Three-index conditions on a few orbitals: boron trifluoride (BF₃), (12e, 10o)

The model geometry is planar D3h, with these bond lengths in Å: each B–F 1.31. H is the Coulomb Hamiltonian of 12 electrons in the 10 natural orbitals of a ¹A₁ CASSCF/cc-pVDZ solution, with 10 inner orbitals (6 a₁, 4 b₂) kept full. This finite model is defined by its integrals in double precision, and its lower bounds say nothing about the continuum.

Orbitals (C2v labels; main atomic weights; outer means beyond the valence shells):
1 (b₁): π(B–F); F 2p 80%, B 2p 19%
2 (a₂): nonbonding π; F2/F3 2p 100%
3 (b₁): nonbonding π; F1 2p 67%, F2/F3 2p 33%
4 (a₁): σ(B–F); F 2p 74%, B 2s 21%
5 (a₁): σ(B–F1); F1 2p 51%, F2/F3 2p 27%
6 (b₂): σ(B–F2, B–F3); F2/F3 2p 77%, B 2p 16%
7 (a₁): σ*(B–F); B 2s 59%, F 2p 14%, non-valence 18%
8 (b₁): π*(B–F); B 2p 70%, F 2p 17%, non-valence 13%
9 (a₁), 10 (b₂): partly outer B p

The determinant Φ with occupations |2222220000⟩ lies at −323.1985 hartree. E is H's lowest singlet eigenvalue, in millihartree (mEh) from there, and −E will be called the correlation energy. On which orbitals must T1 and T2′ be imposed to mend the DQG lower bound?

Energy bounds are rounded outwards (lower ones down, upper ones up). The gaps and percentages that follow come from the printed numbers.

⟨H⟩ is linear in the one- and two-electron density matrices (the moments), so its minimum under conditions that every state obeys is a lower bound, here certified in interval arithmetic. The minimizing moments are called the optimum. With annihilators a, occupations n = a†a and their total N, ⟨B†B⟩ ≥ 0 for any linear combination B of monomials aa (D), a†a† (Q) or a†a (G). For aaa (T1) or a†aa (T2), the three-electron terms cancel in ⟨B†B + BB†⟩ ≥ 0. T2′ is ⟨B†B + CC†⟩ ≥ 0, where C is of type a†aa and B adds single annihilators to it. The moments are spin-invariant, and obey the sum rules ⟨X(N − 12)⟩ = ⟨XS_z⟩ = 0 for X = 1 or a†a.

Full CI (3,564 ¹A₁ functions) gives a state Ψ with the leading weights |2222220000⟩ 0.966, |2221121010⟩ 0.0026, |2221211001⟩ 0.0026, |2122211100⟩ 0.0025, |2212121100⟩ 0.0025, |1221221100⟩ 0.0016 and occupations 1.994, 1.992, 1.992, 1.987, 1.983, 1.983, 0.022, 0.021, 0.013, 0.013. Ψ proves E ≤ −96.6104 and is numerically exact, so a lower bound's gap to that is its own slack. DQG gives E ≥ −102.44 in 0.6 s, a gap of 5.8296 mEh, or 6.0% of the correlation energy.

Restricted to k orbitals, T1 and T2′ are matrices with one row for each operator, or k(2k² − k + 1) spin-adapted rows. The DQG optimum, with (uncertified) occupations 1.992, 1.991, 1.991, 1.985, 1.982, 1.982, 0.025, 0.023, 0.014, 0.014, violates them by over 10⁻⁵ on 0 of the 45 pairs, 10 of the 120 triples and 72 of the 210 quadruples of orbitals. An eigenvalue is the least value of a condition's mean square over B with coefficients of norm 1. Each line below adds the conditions on one of the most violated sets to DQG, or on all sets of a size at once, as separate matrices.
orbitals | rows | lowest eigenvalue | E ≥ | DQG gap closed
{7,9,10} | 48 | −0.0019 | −102.35 | 1.5%
{4,5,9} | 48 | −0.00068 | −102.43 | 0.2%
{5,9,10} | 48 | −0.00060 | −102.43 | 0.2%
{5,6,9,10} | 116 | −0.0021 | −102.34 | 1.7%
{5,7,9,10} | 116 | −0.0021 | −102.32 | 2.1%
{6,7,9,10} | 116 | −0.0021 | −102.22 | 3.8%
{4,7,9,10} | 116 | −0.0020 | −102.34 | 1.7%
all pairs | 630 | – | −102.44 | 0%
all triples | 5760 | – | −102.33 | 1.9%

Now grow the best of those quadruples, 6 [σ(B–F2, B–F3)], 7 [σ*(B–F)] and 9, 10 [partly outer B p], by adding each time the orbital that exposes the lowest eigenvalue. The DQG optimum violates T1 on the set. For B = a₁₀↑a₇↑a₆↑ (braces are anticommutators), {B†, B} = n₆↑n₇↑n₁₀↑ + (1−n₆↑)(1−n₇↑)(1−n₁₀↑) = 1 − n₆↑ − n₇↑ − n₁₀↑ + n₆↑n₇↑ + n₆↑n₁₀↑ + n₇↑n₁₀↑ has the mean 0.0012 in Ψ, but −0.0005 in that optimum.
The DQG optimum violates T2′ on the set. Take B₁ = a†₁₀↓a₁₀↑a₉↑, B₂ = a†₉↓a₉↑a₇↑ and B₃ = a†₁₀↓a₁₀↑a₇↑.
rounded mean of | Ψ | DQG
{B₁†, B₁} = n₉↑n₁₀↑(1−n₁₀↓) + (1−n₉↑)(1−n₁₀↑)n₁₀↓ = n₁₀↓ + n₉↑n₁₀↑ − n₉↑n₁₀↓ − n₁₀↑n₁₀↓ | 0.00398 | 0.00400
{B₂†, B₂} = n₇↑n₉↑(1−n₉↓) + (1−n₇↑)(1−n₉↑)n₉↓ | 0.00257 | 0.00090
{B₃†, B₃} = n₇↑n₁₀↑(1−n₁₀↓) + (1−n₇↑)(1−n₁₀↑)n₁₀↓ | 0.00257 | 0.00090
{B₁†, B₂} = −[n₉↑ + (1−n₉↑)]a†₉↓a†₁₀↑a₁₀↓a₇↑ = −a†₉↓a†₁₀↑a₁₀↓a₇↑ | −0.00109 | −0.00077
{B₁†, B₃} = [n₁₀↑(1−n₁₀↓) − (1−n₁₀↑)n₁₀↓]a†₉↑a₇↑ = (n₁₀↑ − n₁₀↓)a†₉↑a₇↑ | 0.00109 | 0.00077
{B₂†, B₃} = [n₇↑ + (1−n₇↑)]a†₉↑a†₁₀↓a₁₀↑a₉↓ = a†₉↑a†₁₀↓a₁₀↑a₉↓ | −0.00061 | 0.00084
For B = B₁ + 2B₂ − 2B₃, the last column gives ⟨B†B + BB†⟩ = 0.00400 + 4×0.00090 + 4×0.00090 − 4×0.00077 − 4×0.00077 − 8×0.00084 = −0.00168, against 0.02070 in Ψ. With 116 rows on {6,7,9,10} (0.7 s), E ≥ −102.22: 3.8% of the DQG gap is closed.

Adding orbital 1, 2, 3, 4, 5 or 8 would expose an eigenvalue of −0.00001, −0.00003, −0.00002, −0.0020, −0.0025 or −0.00002, so 5 [σ(B–F1)] is next. The previous optimum violates T1 on the enlarged set. For B = a₉↑a₇↑a₅↑, {B†, B} = n₅↑n₇↑n₉↑ + (1−n₅↑)(1−n₇↑)(1−n₉↑) = 1 − n₅↑ − n₇↑ − n₉↑ + n₅↑n₇↑ + n₅↑n₉↑ + n₇↑n₉↑ has the mean 0.0012 in Ψ, but −0.0004 in that optimum.
The previous optimum violates T2′ on the enlarged set. Take B₁ = a†₉↓a₇↑a₅↑, B₂ = a†₁₀↓a₉↑a₆↑, B₃ = a†₇↓a₇↑a₅↑ and B₄ = a†₉↓a₉↑a₅↑, with {B₁†, B₂} = {B₂†, B₃} = 0.
rounded mean of | Ψ | optimum
{B₁†, B₁} = n₅↑n₇↑(1−n₉↓) + (1−n₅↑)(1−n₇↑)n₉↓ = n₉↓ + n₅↑n₇↑ − n₅↑n₉↓ − n₇↑n₉↓ | 0.00772 | 0.00884
{B₂†, B₂} = n₆↑n₉↑(1−n₁₀↓) + (1−n₆↑)(1−n₉↑)n₁₀↓ | 0.00739 | 0.00644
{B₃†, B₃} = n₅↑n₇↑(1−n₇↓) + (1−n₅↑)(1−n₇↑)n₇↓ | 0.00640 | 0.00607
{B₄†, B₄} = n₅↑n₉↑(1−n₉↓) + (1−n₅↑)(1−n₉↑)n₉↓ | 0.00336 | 0.00183
{B₁†, B₃} = −[n₅↑n₇↑ − (1−n₅↑)(1−n₇↑)]a†₇↓a₉↓ = (1 − n₅↑ − n₇↑)a†₇↓a₉↓ | 0.00140 | 0.00127
{B₁†, B₄} = [n₅↑(1−n₉↓) − (1−n₅↑)n₉↓]a†₇↑a₉↑ = (n₅↑ − n₉↓)a†₇↑a₉↑ | −0.00313 | −0.00264
{B₂†, B₄} = −[n₉↑ + (1−n₉↑)]a†₆↑a†₉↓a₁₀↓a₅↑ = −a†₆↑a†₉↓a₁₀↓a₅↑ | −0.00098 | −0.00224
{B₃†, B₄} = [n₅↑ + (1−n₅↑)]a†₇↑a†₉↓a₉↑a₇↓ = a†₇↑a†₉↓a₉↑a₇↓ | −0.00203 | −0.00228
For B = B₁ + B₂ + B₃ + 3B₄, the last column gives ⟨B†B + BB†⟩ = 0.00884 + 0.00644 + 0.00607 + 9×0.00183 + 2×0.00127 − 6×0.00264 − 6×0.00224 − 6×0.00228 = −0.00260, against 0.01771 in Ψ. With 230 rows on {5,6,7,9,10} (0.7 s), E ≥ −101.81: 11% of the DQG gap is closed.

Adding orbital 1, 2, 3, 4 or 8 would expose an eigenvalue of −0.00001, −0.00006, −0.00008, −0.0021 or −0.00003, so 4 [σ(B–F)] is next. The previous optimum violates T1 on the enlarged set. Take B₁ = a₉↑a₅↑a₄↑ and B₂ = a₁₀↑a₆↑a₄↑.
rounded mean of | Ψ | optimum
{B₁†, B₁} = n₄↑n₅↑n₉↑ + (1−n₄↑)(1−n₅↑)(1−n₉↑) = 1 − n₄↑ − n₅↑ − n₉↑ + n₄↑n₅↑ + n₄↑n₉↑ + n₅↑n₉↑ | 0.00131 | 0.00072
{B₂†, B₂} = n₄↑n₆↑n₁₀↑ + (1−n₄↑)(1−n₆↑)(1−n₁₀↑) | 0.00131 | 0.00072
{B₁†, B₂} = [n₄↑ + (1−n₄↑)]a†₅↑a†₉↑a₁₀↑a₆↑ = a†₅↑a†₉↑a₁₀↑a₆↑ | 0.00113 | 0.00110
In the last column the cross term's size exceeds the Cauchy–Schwarz limit √(0.00072×0.00072) = 0.00072. For B = B₁ − B₂, ⟨B†B + BB†⟩ = 0.00072 + 0.00072 − 2×0.00110 = −0.00076, against 0.00036 in Ψ.
The previous optimum violates T2′ on the enlarged set. Take B₁ = a†₄↓a₉↑a₅↑, B₂ = a†₄↓a₁₀↑a₆↑ and B₃ = a†₄↓a₇↑a₄↑.
rounded mean of | Ψ | optimum
{B₁†, B₁} = (1−n₄↓)n₅↑n₉↑ + n₄↓(1−n₅↑)(1−n₉↑) = n₄↓ − n₄↓n₅↑ − n₄↓n₉↑ + n₅↑n₉↑ | 0.0047 | 0.0054
{B₂†, B₂} = (1−n₄↓)n₆↑n₁₀↑ + n₄↓(1−n₆↑)(1−n₁₀↑) | 0.0047 | 0.0054
{B₃†, B₃} = n₄↑(1−n₄↓)n₇↑ + (1−n₄↑)n₄↓(1−n₇↑) | 0.0039 | 0.0016
{B₁†, B₂} = [(1−n₄↓) + n₄↓]a†₅↑a†₉↑a₁₀↑a₆↑ = a†₅↑a†₉↑a₁₀↑a₆↑ | 0.0011 | 0.0011
{B₁†, B₃} = [(1−n₄↓) + n₄↓]a†₅↑a†₉↑a₇↑a₄↑ = a†₅↑a†₉↑a₇↑a₄↑ | 0.0024 | 0.0023
{B₂†, B₃} = [(1−n₄↓) + n₄↓]a†₆↑a†₁₀↑a₇↑a₄↑ = a†₆↑a†₁₀↑a₇↑a₄↑ | −0.0024 | −0.0023
For B = B₁ − B₂ − 2B₃, the last column gives ⟨B†B + BB†⟩ = 0.0054 + 0.0054 + 4×0.0016 − 2×0.0011 − 4×0.0023 − 4×0.0023 = −0.0034, against 0.0036 in Ψ. With 402 rows on {4,5,6,7,9,10} (1.2 s), E ≥ −100.98: 25% of the DQG gap is closed.

Adding orbital 1, 2, 3 or 8 would expose an eigenvalue of −0.00034, −0.00038, −0.00040 or −0.00076, so 8 [π*(B–F)] is next. With 644 rows on {4,5,6,7,8,9,10} (1.5 s), E ≥ −100.69: 30% of the DQG gap is closed.

Adding orbital 1, 2 or 3 would expose an eigenvalue of −0.0012, −0.00055 or −0.00064, so 1 [π(B–F)] is next. With 968 rows on {1,4,5,6,7,8,9,10} (2.3 s), E ≥ −100.18: 39% of the DQG gap is closed.

Adding orbital 2 or 3 would expose an eigenvalue of −0.00094 or −0.0011, so 3 [nonbonding π] is next. With 1,386 rows on {1,3,4,5,6,7,8,9,10} (6.0 s), E ≥ −98.98: 59% of the DQG gap is closed.

Orbital 2 [nonbonding π] comes last. With 1,910 rows on {1,2,3,4,5,6,7,8,9,10} (11 s), E ≥ −96.7772: 97% of the DQG gap is closed, and 0.1668 mEh (0.17% of the correlation energy) is left.

So 9 of the 10 orbitals, with 73% of the rows, bring 61% of what all 10 gain.